Six quantum particles joined as a tree with three leaves: bounds from springs

Six distinguishable particles of mass 1, except that numbers 5 and 6 have mass 10, move in the two-dimensional continuum at zero total momentum. They are bonded along 12, 23, 24, 35, 46, and H = Σpᵢ²/2mᵢ + Σ_bonds v(r), with ħ = 1. Bound the ground-state energy E for v = −1/r and v = r⁶.

Bounds are rounded outwards (lower ones down, upper ones up), and the constants in their formulas in the safe direction. Percentages come from the printed numbers.

If the kinetic energy is at least Σap², with each p conjugate to its bond, then E is at least the sum of the lowest levels e(a) of ap² + v. The naive split divides each particle's 1/2m equally among its bonds. Any springs kr²/2 on the bonds give a split that wastes nothing: if their ground state has ⟨r²⟩ = D on a bond, then a = kD²/2 and p = Σₗ⟨rₗ·r⟩pₗ/⟨r²⟩ (optimized Hall–Post). In the tables D, a and e are rounded down in turn, and sums count each bond of a row. For k = 1 the normal modes' z = ω² solve (2z − 3)(10z² − 21z + 1)(5z² − 23z + 8) = 0, and are 0.0488, 0.379, 1.50, 2.05, 4.22, so Σω = ΣD ≈ 5.55.
bonds | naive a | D | a
12 | 1/2 + 1/6 = 2/3 | 1.32202 | 0.87386
23, 24 | 1/6 + 1/4 = 5/12 | 1.20295 | 0.72354
35, 46 | 1/4 + 1/20 = 3/10 | 0.90999 | 0.41404

For v = −1/r, scaling gives e(a) = −1/a. The best springs obey k ∝ 1/D^(3/2), solved by iteration (0.05 s) and rounded.
bond | naive e | e at k = 1 | tuned k | D | a | e
12 | −1.5000 | −1.1444 | 0.19 | 2.9366 | 0.8192 | −1.2208
23 (×2) | −2.4000 | −1.3821 | 0.38 | 1.8513 | 0.6511 | −1.5359
35 (×2) | −3.3334 | −2.4153 | 1 | 0.9726 | 0.4729 | −2.1147
Summing over bonds gives E ≥ −12.9668 (naive), −8.7392 (k = 1) and −8.5220 (tuned k). Parabolas α + 1.19 kr²/2 that touch v lie above it, so envelope theory gives Σα + Σω ≤ −6.3955 + 3.9103 × √1.19, and E ≤ −2.1298. A Gaussian with variances sD has ⟨H⟩ ≤ 0.97757/s − 5.1152/√s, so E ≤ −6.6914 at s = 0.146. Write it as exp(−ρ²/4s). Any function of this hyperradius ρ sees at most −0.39103∇² − 14.926/ρ in 10 dimensions, the operator that reproduces those terms, so E ≤ −7.0338. On a tree, a product of two-body ground states has no cross terms, so E ≤ 3 e(1) + 2 e(11/20) ≤ −6.6363. A sum of 50 Gaussians reaches −8.0585 (11 s).
Thus −8.5220 ≤ E ≤ −8.0585. Relative to the best upper bound, the three splits fall short by 61%, 8.4% and 5.8%, and the envelope misses by 74%. Tuning the springs closes 32% of the gap left at k = 1.

For v = r⁶, scaling gives e(a) ≥ 2.60938 a^(3/4). The best springs obey k ∝ D², solved by iteration (0.04 s) and rounded.
bond | naive e | e at k = 1 | tuned k | D | a | e
12 | 1.9251 | 2.3584 | 1 | 1.32730 | 0.88086 | 2.3725
23 (×2) | 1.3532 | 2.0470 | 0.92 | 1.27514 | 0.74795 | 2.0986
35 (×2) | 1.0577 | 1.3468 | 0.67 | 1.08157 | 0.39188 | 1.2924
Summing over bonds gives E ≥ 6.7469 (naive), 9.1460 (k = 1) and 9.1545 (tuned k). Parabolas α + 3.25 kr²/2 that touch v lie below it, so envelope theory gives Σα + Σω ≥ −3.0790 + 5.1228 × √3.25, and E ≥ 6.1562. A Gaussian with variances sD has ⟨H⟩ ≤ 1.2808/s + 432.75 s³, so E ≤ 9.6359 at s = 0.177. Functions of its hyperradius see at most −0.51232∇² + 0.25759 ρ⁶ in 10 dimensions, so E ≤ 9.4487. On a tree, a product of two-body ground states has no cross terms, so E ≤ 3 e(1) + 2 e(11/20) ≤ 11.1613, as e(1) ≤ 2.60939. A sum of 50 Gaussians reaches 9.2280 (3.2 s).
Thus 9.1545 ≤ E ≤ 9.2280. Relative to the best upper bound, the three splits fall short by 27%, 0.89% and 0.80%, and the envelope misses by 33%. Tuning the springs closes 10% of the gap left at k = 1.